N-representability conditions beyond T1 and T2: 8 electrons in 7 orbitals of the formamidinium ion with its N1–C and C–N3 bonds stretched to 2.55 Å

The formamidinium ion (CH₅N₂⁺, SMILES NC=[NH2+], with its heavy atoms numbered from the left), with its N1–C and C–N3 bonds stretched from 1.30 to 2.55 Å. We keep 8 electrons in 7 atom-centred combinations of RHF/6-31G orbitals, and freeze the other 16. They are 1 = sp(C), 2 = p(N1), 3 = py(C), 4 = p(N3), 5 = px(N1), 6 = px(N3), 7 = px(C).

H = Σ h_pq E_pq + ½ Σ (pq|rs)(E_pq E_rs − δ_qr E_ps), where E_pq = a_p†a_q + b_p†b_q, and a and b annihilate up and down electrons. Our bounds are for this finite model, defined by these rounded integrals, with h_pq = h_qp, (pq|rs) = (qp|rs) = (rs|pq) and all others zero. Repulsion integrals under 2 were replaced by their mean field. All energies are in millihartree.
h11 = −2964, h22 = −2714, h33 = −2584, h44 = −2714, h55 = −2550, h66 = −2550, h77 = −2581, h12 = −44, h14 = 44, h23 = 17, h24 = 11, h34 = 17, h56 = 1, h57 = −1, h67 = −1
(11|11) = 658, (11|22) = 252, (11|33) = 537, (11|44) = 252, (11|55) = 217, (11|66) = 217, (11|77) = 564, (22|22) = 717, (22|33) = 246, (22|44) = 132, (22|55) = 617, (22|66) = 123, (22|77) = 226, (33|33) = 552, (33|44) = 246, (33|55) = 213, (33|66) = 213, (33|77) = 520, (44|44) = 717, (44|55) = 123, (44|66) = 617, (44|77) = 226, (55|55) = 671, (55|66) = 116, (55|77) = 198, (66|66) = 671, (66|77) = 198, (77|77) = 608
(12|12) = 3, (13|13) = 92, (14|14) = 3, (17|17) = 98, (23|23) = 5, (25|25) = 38, (34|34) = 5, (37|37) = 29, (46|46) = 38
(11|12) = −8, (11|14) = 8, (11|23) = 14, (11|24) = −3, (11|34) = 14, (11|57) = −4, (11|67) = −4, (22|12) = −14, (22|13) = −42, (22|14) = 2, (22|23) = 17, (22|24) = −4, (22|34) = 2, (22|57) = −2, (33|23) = 16, (33|24) = −3, (33|34) = 16, (33|57) = −4, (33|67) = −4, (44|12) = −2, (44|13) = 42, (44|14) = 14, (44|23) = 2, (44|24) = −4, (44|34) = 17, (44|67) = −2, (55|12) = −13, (55|13) = −34, (55|23) = 14, (55|24) = −3, (55|57) = −3, (66|13) = 34, (66|14) = 13, (66|24) = −3, (66|34) = 14, (66|67) = −3, (77|12) = −2, (77|14) = 2, (77|23) = 16, (77|24) = −3, (77|34) = 16, (77|57) = −5, (77|67) = −5
(12|13) = 2, (12|23) = −2, (13|14) = 2, (13|23) = 7, (13|34) = −7, (14|34) = 2, (17|25) = 4, (17|27) = 2, (17|46) = −4, (17|47) = −2, (25|37) = −2, (37|46) = −2

We want a narrow window on the energy E of the lowest singlet. What should we reach for if even the three-index conditions T1 and T2 aren't enough? The variational 2-RDM (two-electron reduced density matrix) lower bound, or bootstrap, is a semidefinite program. Its unknowns are the one- and two-body moments (expectation values), and it minimizes ⟨H⟩ under conditions that the true state meets. The moments that it finds, the minimizer, need not be those of any state. They can be taken real, and averaged over spin rotations and the changes of orbitals' signs that leave H unchanged. We start with the sum rules ⟨N⟩ = 8, ⟨E_pq N⟩ = 8⟨E_pq⟩ and ⟨S²⟩ = 0, and with ⟨O†O⟩ ≥ 0 for every O that removes two electrons (the P condition), adds two (Q) or moves one (G). Once we have added the three-index conditions, we set a target for the gap. At each step we try several further conditions, and keep the cheapest that meets the target, or else the cheapest that gains at least two thirds as much as the best.

For orbital 1, say, n1 = E11, q1 = n1 − 1, S1 is its spin, and s1 projects on single occupation. A configuration lists the number of electrons in each orbital. The upper bound comes from a trial state, here the lowest singlet eigenvector, at −13591.115. Its main configurations, with their weights rounded down, are 1102211 10.2%, 1201121 10.2%, 2101211 9.1%, 2101121 9.1%, 1111211 7.9%, 1111121 7.9%. Numbers are computed in floating point unless they are called proved. Proved bounds are rounded outwards. Unproved energies and gains can be off by 1 in their last digit, as we round them so that they add up. Working uses the printed numbers, an expectation value given without working uses the unrounded moments, and a 0 may be a small number rounded.

P, Q and G give −13666.664, which leaves a gap of 75.549. We show a few of the moments, rounded, in units of 10⁻³. We mostly pick ones that differ a lot from the trial state's, or that a test below depends on.
moment | meaning | trial state | minimizer
q2 | excess electrons in p(N1) | 49 | 349
q4 | excess electrons in p(N3) | 49 | 349
s1 | sp(C) singly occupied | 472 | 300
s6 | px(N3) singly occupied | 414 | 758
S1·S7 | spin correlation of sp(C) and px(C) | 74 | 88
E31² | a pair from sp(C) to py(C) | −89 | −256
E71² | a pair from sp(C) to px(C) | −36 | −175
Against the trial state, the minimizer changes the terms of H that move no electrons by −142.93. Among the others, it saves most on moving a pair from sp(C) to py(C) (−15.36), then a pair from sp(C) to px(C) (−13.66).

Erdahl's T1 condition is ⟨O†O + OO†⟩ ≥ 0 for any sum O of products of three annihilators. The three-body terms cancel. T2 is like T1, but for products of a creator followed by two annihilators. The negative eigenvalues of the whole T1 matrix, over spin orbitals, add up to −1609 in those units, with most weight on products of the orbitals 567 (9%), 234 (8%), 137 (8%) and 123 (7%). Those of T2 add up to −6304, led by 5†67 (2%), 6†57 (2%), 2†17 (2%) and 4†17 (2%).

To find the numbered tests, we scan thousands of simple inequalities at the minimizer, and pick a few that it breaks, favouring short ones with a large estimated gain. For contrast, we sometimes add one that it meets.

(1) The spin of px(C) can couple to sp(C) only while that holds one electron, and S1·S7 is −¾ in a singlet and ¼ in a triplet. So S1·S7 ≤ ¼ s1.
⟨¼ s1 − S1·S7⟩ = ¼(300) − 88 = −13, which is impossible. The trial state gives 44.

(2) X = q4 + q6, the electrons in p(N3) and px(N3) less 2, takes integer values, so X² ≥ X.
⟨X⟩ = ⟨q4 + q6⟩ = 349 + 239 = 588
⟨X²⟩ = ⟨2 − s4 − s6 + 2 q4q6⟩ = 2000 − 606 − 758 + 2(−78) = 480
⟨½X(X − 1)⟩ = ½(480) − ½(588) = −54, which is impossible. The trial state gives 27.9.

T2′ extends T2 by letting each of its two squares add its own single annihilators, on any of the same orbitals, to O.
Adding all of T1, which costs 6958, leaves 60.213. Adding all of T2′ as well, which costs 74781, leaves 45.851.

Step 1. Together they give −13636.966, which leaves a gap of 45.851. We set a target of 5.
moment | meaning | trial state | minimizer
q2 | excess electrons in p(N1) | 49 | 308
q4 | excess electrons in p(N3) | 49 | 308
s6 | px(N3) singly occupied | 414 | 715
E31² | a pair from sp(C) to py(C) | −89 | −168
E71² | a pair from sp(C) to px(C) | −36 | −101
Against the trial state, the minimizer changes the terms of H that move no electrons by −137.59. Among the others, it saves most on moving a pair from sp(C) to py(C) (−7.33), then a pair from sp(C) to px(C) (−6.33).

(3) The spin of px(C) can couple to sp(C) only while that holds one electron. So S1·S7 ≤ ¼ s1.
⟨¼ s1 − S1·S7⟩ = ¼(349) − 73 = 14.25, so it holds. The trial state gives 44.

(4) X = q4 + q6, the electrons in p(N3) and px(N3) less 2, takes integer values, so X² ≥ X.
⟨X⟩ = ⟨q4 + q6⟩ = 308 + 283 = 591
⟨X²⟩ = ⟨2 − s4 − s6 + 2 q4q6⟩ = 2000 − 620 − 715 + 2(−88) = 489
⟨½X(X − 1)⟩ = ½(489) − ½(591) = −51, which is impossible. The trial state gives 27.9.

We can ask that a few orbitals have a positive reduced density matrix, with only the electron numbers and spins that the other orbitals can complete. Its higher moments are new unknowns, shared with any other condition on those orbitals. Three-positivity is ⟨O†O⟩ ≥ 0 for every O with terms of degree one and three, with the three-body moments as new unknowns.
A condition's cost is its number of Lagrange multipliers: one for an equation or inequality, and r(r + 1)/2 for each spin block with r rows, which makes 3724 for P, Q and G. Its least eigenvalue is that of its matrix at the current minimizer, in the moments' units, with a row for each distinct product of operators. Its gain is the rise in the bound when we add it and solve again. A density matrix has a row for each allowed state. Higher moments are chosen to make the least eigenvalue as large as possible, even where kept conditions share them.
To search for good orbitals for a type and size of condition, we find its least eigenvalue on up to 20 sets, and try those where it is lowest. Other candidates may just take the orbitals of a numbered test.
condition | cost | least eigenvalue | gain
(4) for every choice of orbitals | 21 | – | 12.975
density matrix of {1,2,5} | 105 | −1.8 | 9.314
density matrix of {1,2,3,5} | 902 | −0.79 | 16.246
density matrix of {1,3,4,6} | 902 | −0.79 | 16.246
density matrix of {1,4,6,7} | 902 | −0.71 | 11.264
three-positivity on {1,2,3,5} | 5732 | −5.7 | 10.785
three-positivity on {1,2,3,4,5} | 21330 | −6.1 | 13.207
three-positivity on {1,2,3,4,6} | 21330 | −6.1 | 13.207
We keep (4) for every choice of orbitals, and the gap falls to 32.876.

Step 2.
moment | meaning | trial state | minimizer
q2 | excess electrons in p(N1) | 49 | 202
q4 | excess electrons in p(N3) | 49 | 202
S2·S6 | spin correlation of p(N1) and px(N3) | 24 | −40
E31² | a pair from sp(C) to py(C) | −89 | −132
E71² | a pair from sp(C) to px(C) | −36 | −76

The Brillouin conditions are ⟨[H, E_pq]⟩ = 0, which holds in any eigenstate.
condition | cost | least eigenvalue | gain
Brillouin conditions | 21 | – | 0.366
density matrix of {3,4,6} | 105 | −0.40 | 2.412
density matrix of {1,2,3,5} | 902 | −0.40 | 8.926
density matrix of {1,2,4,6} | 902 | −0.30 | 4.556
density matrix of {1,3,4,6} | 902 | −0.40 | 8.926
three-positivity on {1,2,3,5} | 5732 | −3.4 | 3.753
three-positivity on {1,2,3,4,5} | 21330 | −4.3 | 6.733
three-positivity on {1,2,3,5,7} | 21330 | −3.8 | 5.864
We keep the density matrix of {1,2,3,5}, and the gap falls to 23.950.

Step 3.
moment | meaning | trial state | minimizer
q2 | excess electrons in p(N1) | 49 | 247
q4 | excess electrons in p(N3) | 49 | 219
S4·S5 | spin correlation of p(N3) and px(N1) | 24 | −66
E31² | a pair from sp(C) to py(C) | −89 | −122
E71² | a pair from sp(C) to px(C) | −36 | −85

condition | cost | least eigenvalue | gain
density matrix of {3,4,6} | 105 | −0.41 | 2.510
density matrix of {1,2,4,6} | 902 | −0.32 | 4.809
density matrix of {1,3,4,6} | 902 | −0.39 | 8.367
density matrix of {1,4,5,6} | 902 | −0.19 | 2.462
density matrix of {1,4,6,7} | 902 | −0.20 | 3.429
three-positivity on {1,5,6,7} | 5732 | −0.97 | 0.091
three-positivity on {1,2,3,4,6} | 21330 | −4.2 | 6.665
three-positivity on {1,3,4,5,6} | 21330 | −3.1 | 3.925
We keep the density matrix of {1,3,4,6}, and the gap falls to 15.583.

Step 4.
moment | meaning | trial state | minimizer
q2 | excess electrons in p(N1) | 49 | 262
q4 | excess electrons in p(N3) | 49 | 262
S2·S6 | spin correlation of p(N1) and px(N3) | 24 | −68
E31² | a pair from sp(C) to py(C) | −89 | −111
E71² | a pair from sp(C) to px(C) | −36 | −83
Against the trial state, the minimizer changes the terms of H that move no electrons by −47.42. Among the others, it saves most on moving a pair from sp(C) to px(C) (−4.61), then a pair from sp(C) to py(C) (−2.04).

condition | cost | least eigenvalue | gain
density matrix of {5,6,7} | 105 | −0.01 | 0.000
density matrix of {1,2,3,4} | 902 | −0.05 | 2.063
density matrix of {1,4,6,7} | 902 | −0.06 | 0.362
density matrix of {4,5,6,7} | 902 | −0.06 | 0.188
three-positivity on {1,5,6,7} | 5732 | −1.0 | 0.105
three-positivity on {1,2,3,4,5} | 21330 | −1.2 | 2.586
three-positivity on {1,2,3,4,6} | 21330 | −1.2 | 2.586
three-positivity on {1,2,3,6,7} | 21330 | −0.32 | 0.442
The last addition has cut the gain of the density matrix of {1,4,6,7} from 3.429 to 0.362. We keep the density matrix of {1,2,3,4}, and the gap falls to 13.520.

We stop here, at our limit of four steps.

These four additions cost 2727, and fall short of the target. Leaving out each addition in turn would lose 0.000, 9.497, 9.497 and 2.063. With our additions but without T2′, the gap would be 24.264.

For the conditions that we kept, the Lagrange multipliers write H as a constant plus terms with nonnegative expectation values (a sum-of-squares certificate, too long to print). Rounding them and the trial state, checking in exact arithmetic and rounding the result outwards proves −13604.636 ≤ E ≤ −13591.114.
Evaluating the certificate in the trial state shows where the remaining gap is, rounded so as to add up: 0.688 in P, 0.510 in Q, 0.021 in G, 1.745 in all of T1, 7.341 in all of T2′, 1.228 in the density matrix of {1,2,3,5}, 1.228 in the density matrix of {1,3,4,6} and 0.759 in the density matrix of {1,2,3,4}. The other condition has under 0.001.